5 fermions (3 up, 2 down) with Coulomb and harmonic forces in 3D

In the 3D continuum (ħ = 1), 5 fermions (3 up, 2 down) have H = Σ pᵢ²/2 + Σ (−1/rᵢⱼ + rᵢⱼ²/10), with 10 pairs. Bound the lowest energy E at zero total momentum.

Final and intermediate bounds are rounded outwards (lower ones down, upper ones up), with their coefficients rounded in the safe direction. Gaps come from the printed numbers.

1. Hall and Post's identity. At zero total momentum Σ pᵢ² = Σ (pᵢ − pⱼ)²/5, so H is 2/5 of a sum over pairs of h = −∇² − 5/(2r) + r²/4. Total spin at least 1/2 makes at least 3·5·3/8 + 3/8 = 6 of the 10 pairs triplets on average, and those are odd in r. Odd levels lie higher, so that least number is the worst case.

2. A Coulomb envelope. Positive powers of r are convex in 1/r, so they lie above their tangents, and −∇² − g/r ≥ −g²/(2ℓ + 2)² at angular momentum ℓ.
Touching at r = 0.7, h ≥ −∇² + 0.3675 − 2.6715/r ≥ 0.3675 − 2.6715²/4 ≥ −1.4168 for even pairs.
Touching at r = 1.7, h ≥ −∇² + 2.1675 − 4.9565/r ≥ 2.1675 − 4.9565²/16 ≥ 0.6320 for odd pairs.
So E ≥ 1.6(−1.4168) + 2.4·0.6320 ≥ −0.751.

3. Local energies. If φu > 0 and Q = r(h − ε)(φu)/φ ≥ 0, then h ≥ ε at that angular momentum, by Barta's inequality. The polynomial u is the series solution of Q = 0, cut off and rounded down.
Even pairs are lowest at ℓ = 0.
ε = −1.34, φ = exp(−1.3r − 0.12r²): Q = −ru″ − (2 − 2.6r − 0.48r²)u′ + (0.1 + 0.37r − 0.624r² + 0.1924r³)u.
Then u = 1 + 0.05r gives Q ≥ 0.505r − 0.582r² + 0.161r³ + 0.00962r⁴ ≥ r(r − 1.6)²(0.191 + 0.00962r), term by term.
ε = −1.209, φ = exp(−1.6r − 0.12r²): Q = −ru″ − (2 − 3.2r − 0.48r²)u′ + (0.7 − 0.631r − 0.768r² + 0.1924r³)u.
Then u = 1 + 0.35r + 0.122r² gives Q ≥ 0.002r + 0.04535r² − 0.03627r³ − 0.02636r⁴ + 0.02347r⁵ ≥ r²(r − 1.2)²(0.0299 + 0.02347r), term by term.
ε = −1.202, φ = exp(−1.8r − 0.12r²): Q = −ru″ − (2 − 3.6r − 0.48r²)u′ + (1.1 − 1.318r − 0.864r² + 0.1924r³)u.
Then u = 1 + 0.55r + 0.211r² + 0.0355r³ gives Q ≥ 0.001r + 0.0004r² + 0.06411r³ − 0.07216r⁴ + 0.009924r⁵ + 0.006830r⁶ ≥ r³(r − 1.46)²(0.02986 + 0.006830r), term by term.
Odd pairs are lowest at ℓ = 1.
ε = 0.93, φ = r·exp(−1.1r − 0.12r²): Q = −ru″ − (4 − 2.2r − 0.48r²)u′ + (1.9 − 0.94r − 0.528r² + 0.1924r³)u.
Then u = 1 + 0.475r gives Q ≥ 1.007r − 0.7465r² − 0.0584r³ + 0.09139r⁴ ≥ r(r − 1.877)²(0.28467 + 0.09139r), term by term.
ε = 1.015, φ = r·exp(−0.92r − 0.2r²): Q = −ru″ − (4 − 1.84r − 0.8r²)u′ + (1.18 + 0.1386r − 0.736r² + 0.09r³)u.
Then u = 1 + 0.295r + 0.1029r² gives Q ≥ 0.0005r + 0.040981r² + 0.051781r³ − 0.049185r⁴ + 0.009261r⁵ ≥ r²(r − 2.9)²(0.00452 + 0.009261r), term by term.
ε = 1.030, φ = r·exp(−0.92r − 0.2r²): Q = −ru″ − (4 − 1.84r − 0.8r²)u′ + (1.18 + 0.1236r − 0.736r² + 0.09r³)u.
Then u = 1 + 0.295r + 0.1014r² + 0.001625r³ gives Q ≥ 0.0005r + 0.000016r² + 0.058540r³ − 0.043980r⁴ + 0.00793r⁵ + 0.00014625r⁶ ≥ r³(r − 2.59)²(0.008687 + 0.00014625r), term by term.
The first polynomials give E ≥ 1.6(−1.34) + 2.4·0.93 = 0.088, and the last E ≥ 1.6(−1.202) + 2.4·1.030 ≥ 0.548.

4. A trial state. Fill the unit oscillator's orbitals, labelled by Cartesian quanta: (0,0,0) (1,0,0) (0,1,0) for spin up; (0,0,0) (1,0,0) for spin down. The pair distribution follows from the form factors ⟨a|e^(ik·r)|b⟩, quoted without e^(−x/2), where x = k²/2. Each mode contributes the Laguerre polynomial Lₙ(y) on the diagonal, and the squared modulus (m!/n!)y^(n−m)[Lₘ^(n−m)(y)]² between m < n quanta, with y half the square of that component of k. The squared form factors between different orbitals average to x/3 for (0,0,0)(1,0,0), (0,0,0)(0,1,0); x²/15 for (1,0,0)(0,1,0).
Averaged over directions, the square of the diagonal form factors' sum is 25 − 10x + 19x²/15.
Exchange removes the sum of all squared moduli, 3 + 8x²/15 (spin up) and 2 + x²/5 (spin down).
Halving the rest, Σ⟨e^(ik·rᵢⱼ)⟩ = (10 − 5x + 4x²/15)e^(−x). By Fourier transformation, xʲe^(−x) adds to ⟨rˢ⟩ the Gaussian's value times (−s/2)(1 − s/2)…(j − 1 − s/2).
In Σ⟨1/rᵢⱼ⟩ the powers of x count as 1, 1/2, 3/4 times √(2/π), which gives (10 − 5/2 + 0.2)·√(2/π) ≥ 6.1437.
In Σ⟨rᵢⱼ²⟩ the powers of x count as 1, −1, 0 times 3, which gives (10 + 5)·3 = 45.
No particle can lose a quantum, so the centre of mass is in its ground state, and the relative motion has the oscillator energy 3 + 6 = 9, half of it kinetic.

5. The upper bound. Stretching that state by t gives ⟨H⟩ ≤ 9/(2t²) − 6.1437/t + 9t²/2. At t = 0.82, E ≤ 2.226.

Result: 0.548 ≤ E ≤ 2.226. Relative to the trial state's kinetic energy, (9/2)/0.82² ≈ 6.69, the gaps are 44.5% (Coulomb envelope), 32.0% (first polynomial) and 25.1% (last polynomial). The pair's numerical solution, which guided each ε, would give 0.588 (uncertified).

Second case. 5 fermions (3 up, 2 down) have H = Σ pᵢ²/2 + Σ (−1/rᵢⱼ + rᵢⱼ²/2), with 10 pairs.

1. Hall and Post's identity. At zero total momentum Σ pᵢ² = Σ (pᵢ − pⱼ)²/5, so H is 2/5 of a sum over pairs of h = −∇² − 5/(2r) + 5r²/4. Total spin at least 1/2 makes at least 3·5·3/8 + 3/8 = 6 of the 10 pairs triplets on average, and those are odd in r.

2. A Coulomb envelope.
Touching at r = 0.6, h ≥ −∇² + 1.35 − 3.04/r ≥ 1.35 − 3.04²/4 ≥ −0.961 for even pairs.
Touching at r = 1.2, h ≥ −∇² + 5.4 − 6.82/r ≥ 5.4 − 6.82²/16 ≥ 2.492 for odd pairs.
So E ≥ 1.6(−0.961) + 2.4·2.492 ≥ 4.44.

3. Local energies.
Even pairs are lowest at ℓ = 0.
ε = −0.43, φ = exp(−1.3r − 0.27r²): Q = −ru″ − (2 − 2.6r − 1.08r²)u′ + (0.1 + 0.36r − 1.404r² + 0.9584r³)u.
Then u = 1 + 0.05r gives Q ≥ 0.495r − 1.34r² + 0.888r³ + 0.0479r⁴ ≥ r(r − 0.714)²(0.9564 + 0.0479r), term by term.
ε = −0.31, φ = exp(−2r − 0.27r²): Q = −ru″ − (2 − 4r − 1.08r²)u′ + (1.5 − 2.07r − 2.16r² + 0.9584r³)u.
Then u = 1 + 0.75r + 0.3425r² gives Q ≥ 0.35125r² − 0.63078r³ − 0.021r⁴ + 0.32825r⁵ ≥ r²(r − 0.822)²(0.5186 + 0.32825r), term by term.
ε = −0.29, φ = exp(−2.4r − 0.27r²): Q = −ru″ − (2 − 4.8r − 1.08r²)u′ + (2.3 − 3.85r − 2.592r² + 0.9584r³)u.
Then u = 1 + 1.15r + 0.719r² + 0.231r³ gives Q ≥ 0.001r + 0.0066r² + 0.6201r³ − 0.9024r⁴ + 0.09033r⁵ + 0.2213r⁶ ≥ r³(r − 1.04)²(0.5506 + 0.2213r), term by term.
Odd pairs are lowest at ℓ = 1.
ε = 3.37, φ = r·exp(−0.65r − 0.44r²): Q = −ru″ − (4 − 1.3r − 1.76r²)u′ + (0.1 + 0.6075r − 1.144r² + 0.4756r³)u.
Then u = 1 + 0.025r gives Q ≥ 0.6425r − 1.085r² + 0.447r³ + 0.01189r⁴ ≥ r(r − 1.160)²(0.47458 + 0.01189r), term by term.
ε = 3.44, φ = r·exp(−1.2r − 0.44r²): Q = −ru″ − (4 − 2.4r − 1.76r²)u′ + (2.3 − 0.48r − 2.112r² + 0.4756r³)u.
Then u = 1 + 0.575r + 0.222r² gives Q ≥ 0.0025r + 0.2002r² − 0.06392r³ − 0.1954r⁴ + 0.1055r⁵ ≥ r²(r − 1.4)²(0.1 + 0.1055r), term by term.
ε = 3.461, φ = r·exp(−1.4r − 0.44r²): Q = −ru″ − (4 − 2.8r − 1.76r²)u′ + (3.1 − 1.021r − 2.464r² + 0.4756r³)u.
Then u = 1 + 0.775r + 0.355r² + 0.0665r³ gives Q ≥ 0.0015r + 0.000225r² + 0.2178r³ − 0.2230r⁴ + 0.004982r⁵ + 0.03162r⁶ ≥ r³(r − 1.482)²(0.098703 + 0.03162r), term by term.
The first polynomials give E ≥ 1.6(−0.43) + 2.4·3.37 = 7.4, and the last E ≥ 1.6(−0.29) + 2.4·3.461 ≥ 7.84.

4. A trial state. As in the last case.

5. The upper bound. Stretching that state by t gives ⟨H⟩ ≤ 9/(2t²) − 6.1437/t + 45t²/2. At t = 0.59, E ≤ 10.35.

Result: 7.84 ≤ E ≤ 10.35. Relative to the trial state's kinetic energy, (9/2)/0.59² ≈ 12.9, the gaps are 45.8% (Coulomb envelope), 22.9% (first polynomial) and 19.5% (last polynomial). The pair's numerical solution would give 7.95 (uncertified).